Building the Kantorovich potential of four electrons on 10 sites of a honeycomb lattice

A finite lattice model has four electrons, at most one per site. Along two unit vectors at 60°, the sites are A (1,0), B (3,0), C (4,0), D (1,1), E (2,1), F (0,2), G (2,2), H (0,3), J (1,3), K (1,4):

  A   B C
   D E
  F   G
   H J
      K

The softened Coulomb pair energy 300/√(r² + 9) is rounded to w = 95, 87, 83, 75, 71, 65, 64, 60 at squared distances r² = 1, 3, 4, 7, 9, 12, 13, 16. The mean occupations are ρ = A 0.3, B 0.2, C 0.2, D 0.4, E 0.3, F 0.5, G 0.4, H 0.6, J 0.5, K 0.6. A plan is a mixture of configurations (lists of occupied sites) with these means, and V is the least mean repulsion of any plan. No quantum state with these occupations has less.

The pair energies are
   B  C  D  E  F  G  H  J  K
A 83 71 95 87 87 75 75 71 60
B    95 87 95 75 87 71 75 65
C       75 87 65 83 64 71 64
D          95 95 87 87 83 71
E             87 95 83 87 75
F                83 95 87 75
G                   87 95 87
H                      95 87
J                         95

Given any potential u on the sites, call a configuration's repulsion minus its sum of u its net energy. If c is the lowest of the 210 net energies, averaging gives V ≥ c + Σ u_i ρ_i. Start from the potential of ρ less the one unit of charge nearest the site (its own first), rounded: u = A 221, B 225, C 204, D 251, E 254, F 249, G 256, H 253, J 258, K 229. The lowest is CDHJ, with c = 475 − 204 − 251 − 253 − 258 = −491, so V ≥ −491 + 973.8 = 482.8.

If every lowest configuration has at most k electrons in a set S, but ρ(S) > k, raising u on S by δ gains δ(ρ(S) − k), until a fuller configuration ties. Each step scans many sets for an S with a large gain. It lists the configurations that are lowest, then one that ties with them soonest and its present net energy. A site written twice counts double, and is raised by 2δ.
1. S = FGK has ρ = 1.5 but gets none from CDHJ. AEHK has 1 there, at 467 − 221 − 254 − 253 − 229 = −490, so δ = 1. Now u = (221, 225, 204, 251, 254, 250, 257, 253, 258, 230), c = −491, V ≥ 484.3.
2. S = DEFGHJK has ρ = 3.3 but gets 3 from AEHK, AFGK, AGHJ, BDHK, BFJK, CDHJ. DEHK has 4 there, at 498 − 251 − 254 − 253 − 230 = −490, so δ = 1. Now u = (221, 225, 204, 252, 255, 251, 258, 254, 259, 231), c = −494, V ≥ 484.6.
3. S = BCEFGH has ρ = 2.2 but gets 2 from AEHK, AFGK, AGHJ, BDHK, BFJK, CDHJ, DEHK, DFGK. BFGK has 3 there, at 472 − 225 − 251 − 258 − 231 = −493, so δ = 1. Now u = (221, 226, 205, 252, 256, 252, 259, 255, 259, 231), c = −496, V ≥ 484.8.
4. S = ADEFFHJ has ρ = 3.1 but gets at most 3 from AEHK, AFGK, AGHJ, BDHK, BFGK, BFHK, BFJK, CDHJ, DEHK, DFGK, EFGK. BFHJ has 4 there, at 498 − 226 − 252 − 255 − 259 = −494, so δ = 2. Now u = (223, 226, 205, 254, 258, 256, 259, 257, 261, 231), c = −502, V ≥ 485.

The lowest configurations can now be mixed into ρ, and such a plan attains the bound:
probability | configuration | repulsion | sum of u
0.2 | AEHK | 87 + 75 + 60 + 83 + 75 + 87 = 467 | 969
0.2 | CDHJ | 75 + 64 + 71 + 87 + 83 + 95 = 475 | 977
0.2 | DFGK | 95 + 87 + 71 + 83 + 75 + 87 = 498 | 1000
0.1 | AGHJ | 75 + 75 + 71 + 87 + 95 + 95 = 498 | 1000
0.1 | BFHJ | 75 + 71 + 75 + 95 + 87 + 95 = 498 | 1000
0.1 | BFJK | 75 + 75 + 65 + 87 + 75 + 95 = 472 | 974
0.1 | EFGK | 87 + 95 + 75 + 83 + 75 + 87 = 502 | 1004
Hence V = 0.2·467 + 0.2·475 + 0.2·498 + 0.1·498 + 0.1·498 + 0.1·472 + 0.1·502 = 485, which is 105.24 below the mean field, Σ_{i<j} w_ij ρ_i ρ_j = 590.24. Relative to that 105.24, the gap was 2.1% initially, 0.67% after step 1, 0.38% after step 2 and 0.19% after step 3.

Since c doesn't depend on ρ, the same u is a tangent bound for every other density:
charge moved | tangent bound | exact | an optimal plan
0.1 from J to A | 485 − 0.1·38 = 481.2 | 481.4 | 0.3 AEHK + 0.2 CDHJ + 0.2 DFGK + 0.1 AFGK + 0.1 BFGJ + 0.1 BFHJ
0.2 from E to A | 485 − 0.2·35 = 478 | 478.8 | 0.2 AFGK + 0.2 CDHJ + 0.1 AEHK + 0.1 AFJK + 0.1 AGHJ + 0.1 BDHJ + 0.1 BFHK + 0.1 DFGK
0.2 from F to B | 485 − 0.2·30 = 479 | 480.2 | 0.2 BDHK + 0.2 CDHJ + 0.1 AEHK + 0.1 AEJK + 0.1 AGHJ + 0.1 BFGJ + 0.1 BFGK + 0.1 EFGK
0.5 from J to B | 485 − 0.5·35 = 467.5 | 472.6 | 0.2 ABGH + 0.2 BDHK + 0.2 BEFK + 0.2 CDFK + 0.1 AEGH + 0.1 BFGH